Order of two Bloch levels at Γ in a body-centred orthorhombic lattice with space group I222

A particle in the infinite continuum has H = −∇² + V, with

V = C₁ + C₂ + 0.6 C₃
C₁ = cos x cos y
C₂ = cos y cos z
C₃ = sin 2x sin y sin z

The coordinates are the phases bᵢ·r of the conventional cell's reciprocal basis, so ∇² = ∂x² + 1.5∂y² + 2∂z², with energies in units of ħ²b₁²/2m. Reciprocal vectors G = (h, j, l) have integer entries with h + j + l even, and |G|² = h² + 1.5j² + 2l².

At Bloch vector k = (0, 0, 0), sector A is even under (x, y, z) → (−x, y, −z), and odd under (−x, −y, z). Sector B is odd under (−x, −y, z) and (−x, y, −z). Bound their lowest levels, E_A and E_B, and Δ = E_B − E_A.

Bounds are rounded outwards (lower ones down, upper ones up). Percentages, and bounds on Δ for this V, come from the printed numbers.

Term by term V ≥ −(1×1 + 1×1 + 0.6×1) = −2.6, and subdividing the cell proves V ≥ v = −2.01.

Sector A has symmetrized waves of kinetic energy 2.5, 3, 3.5, …, of which 13 are needed.

function | kinetic energy t | mean square
f₁ = cos x sin y | 2.5 | 1/4
f₂ = sin x sin z | 3 | 1/4
f₃ = sin 2y | 6 | 1/2
f₄ = sin 2x cos y sin z | 7.5 | 1/8
f₅ = sin x cos 2y sin z | 9 | 1/8
f₆ = cos x sin 2y cos z | 9 | 1/8
f₇ = cos 2x sin 2y | 10 | 1/4
f₈ = cos 3x sin y | 10.5 | 1/4
f₉ = sin x cos y sin 2z | 10.5 | 1/8
f₁₀ = cos x sin y cos 2z | 10.5 | 1/8
f₁₁ = sin 3x sin z | 11 | 1/4
f₁₂ = sin 3x cos 2y sin z | 17 | 1/8
f₁₃ = cos 3x sin y cos 2z | 18.5 | 1/8

C₁f₁ = (1/4) f₃ + (1/4) f₇
C₂f₁ = (1/2) f₆
C₃f₁ = (1/4) f₂ − (1/4) f₅ + (1/4) f₁₁ − (1/4) f₁₂
Vf₁ = 0.15 f₂ + 0.25 f₃ − 0.15 f₅ + 0.5 f₆ + 0.25 f₇ + 0.15 f₁₁ − 0.15 f₁₂
C₁f₂ = (1/2) f₄
C₂f₂ = (1/2) f₉
C₃f₂ = (1/4) f₁ − (1/4) f₈ − (1/4) f₁₀ + (1/4) f₁₃
Vf₂ = 0.15 f₁ + 0.5 f₄ − 0.15 f₈ + 0.5 f₉ − 0.15 f₁₀ + 0.15 f₁₃

So f₁ has energy θ = 2.5, and squared couplings (after normalization) w₂ = 0.15² = 0.0225, w₃ = 0.25²×2 = 0.125, w₅ = 0.15²/2 = 0.01125, w₆ = 0.5²/2 = 0.125, w₇ = 0.25² = 0.0625, w₁₁ = 0.15² = 0.0225 and w₁₂ = 0.15²/2 = 0.01125. Orthogonal to f₁ and f₂, H ≥ t + v ≥ 3.5 − 2.01 = 1.49. So E = 1.48 is a lower bound if the Schur complement of H − E on f₁ and f₂ is nonnegative. Each other function lowers that by at most the product of its couplings over t + v − E, which leaves 1/4 × [[a, b], [b, c]], with
a = 1.02 − 0.125/2.51 − 0.13625/5.51 − 0.0625/6.51 − 0.0225/7.51 − 0.01125/13.51 ≥ 0.932
c = 1.52 − 0.125/4.01 − 0.15875/7.01 − 0.01125/15.01 ≥ 1.465
b = 0.15
As a > 0 and ac ≥ b², E_A ≥ 1.48. From above, f₁ + u f₂ has energy (2.5 + 0.3 u + 3 u²)/(1 + u²), and u = −0.28 gives E_A ≤ 2.46.

Sector B starts at t = 2.5, 3, 3.5, …, of which eleven are needed.

function | t | mean square
g₁ = sin x cos y | 2.5 | 1/4
g₂ = sin x cos z | 3 | 1/4
g₃ = sin 2x | 4 | 1/2
g₄ = sin 2x cos y cos z | 7.5 | 1/8
g₅ = cos x sin 2y sin z | 9 | 1/8
g₆ = sin x cos 2y cos z | 9 | 1/8
g₇ = sin 2x cos 2y | 10 | 1/4
g₈ = cos x sin y sin 2z | 10.5 | 1/8
g₉ = sin x cos y cos 2z | 10.5 | 1/8
g₁₀ = cos 3x sin 2y sin z | 17 | 1/8
g₁₁ = cos 3x sin y sin 2z | 18.5 | 1/8

C₁g₁ = (1/4) g₃ + (1/4) g₇
C₂g₁ = (1/2) g₂ + (1/2) g₆
C₃g₁ = (1/4) g₅ − (1/4) g₁₀
Vg₁ = 0.5 g₂ + 0.25 g₃ + 0.15 g₅ + 0.5 g₆ + 0.25 g₇ − 0.15 g₁₀
C₁g₂ = (1/2) g₄
C₂g₂ = (1/2) g₁ + (1/2) g₉
C₃g₂ = (1/4) g₈ − (1/4) g₁₁
Vg₂ = 0.5 g₁ + 0.5 g₄ + 0.15 g₈ + 0.5 g₉ − 0.15 g₁₁

Here θ = 2.5, and w₂ = 0.5² = 0.25, w₃ = 0.25²×2 = 0.125, w₅ = 0.15²/2 = 0.01125, w₆ = 0.5²/2 = 0.125, w₇ = 0.25² = 0.0625 and w₁₀ = 0.15²/2 = 0.01125. Keeping g₁ and g₂, with E = 1.48 below 3.5 − 2.01:
a = 1.02 − 0.125/0.51 − 0.13625/5.51 − 0.0625/6.51 − 0.01125/13.51 ≥ 0.739
c = 1.52 − 0.125/4.01 − 0.13625/7.01 − 0.01125/15.01 ≥ 1.468
b = 0.5
As a > 0 and ac ≥ b², E_B ≥ 1.48. From above, g₁ + u g₂ has energy (2.5 + u + 3 u²)/(1 + u²), and u = −0.62 gives E_B ≤ 2.20.

So far −0.98 ≤ Δ ≤ 0.72, which leaves the order open. Now let P project on a sector's n functions of least kinetic energy, listed above or not. Ritz's upper bound ignores the rest. Schur's lower bound keeps the couplings to them, but lowers V to −2.01 among them. Aronszajn's lowers W = V + 2.01 ≥ 0 to WP(PWP)⁻¹PW, and also bounds the second level, which Temple's inequality needs.

sector | n | Ritz (upper) | Schur | Aronszajn | Temple | (upper − best lower)/splitting | time
A | 1 | 2.50 | 0.97 | 0.98 | no bound | 525% | 5 ms
A | 3 | 2.46 | 2.33 | 2.34 | 1.75 | 41% | 4 ms
A | 8 | 2.403 | 2.385 | 2.385 | 2.216 | 6.2% | 5 ms
A | 19 | 2.38946 | 2.38929 | 2.38929 | 2.38528 | 0.059% | 6 ms
A | 44 | 2.3893140 | 2.3893110 | 2.3893110 | 2.3891815 | 0.0010% | 9 ms
B | 1 | 2.50 | 0.82 | 0.95 | no bound | 535% | 4 ms
B | 3 | 2.20 | 1.72 | 1.78 | 0.43 | 145% | 4 ms
B | 8 | 2.113 | 2.096 | 2.096 | 2.017 | 5.9% | 5 ms
B | 18 | 2.10063 | 2.09972 | 2.09972 | 2.08975 | 0.31% | 5 ms
B | 40 | 2.0998254 | 2.0998221 | 2.0998221 | 2.0997497 | 0.0011% | 8 ms

Hence −0.2894919 ≤ Δ ≤ −0.2894856, and B is lower. Among all the levels at this k (uncertified), E_A is band 4 and E_B is band 2.

First-order perturbation theory gives Δ = 0, missing the splitting. Second order gives 2.5 − 0.0225/0.5 − 0.125/3.5 − 0.13625/6.5 − 0.0625/7.5 − 0.0225/8.5 − 0.01125/14.5 ≈ 2.38657 for A, which is provably too low, by about 0.95% of |Δ|. For B it gives 2.5 − 0.25/0.5 − 0.125/1.5 − 0.13625/6.5 − 0.0625/7.5 − 0.01125/14.5 ≈ 1.88660, which is provably too low, by about 74% of |Δ|.

With λV in place of V, the two unrounded second-order sums predict Δ ≈ −0.49997 λ².

λ | predicted | certified Δ
−1 | −0.500 | [−0.290, −0.289]
0.25 | −0.0312 | [−0.0293, −0.0292]
0.5 | −0.125 | [−0.101, −0.100]
1 | −0.500 | [−0.290, −0.289]
2 | −2.00 | [−0.679, −0.678]
4 | −8.00 | [−1.31, −1.30]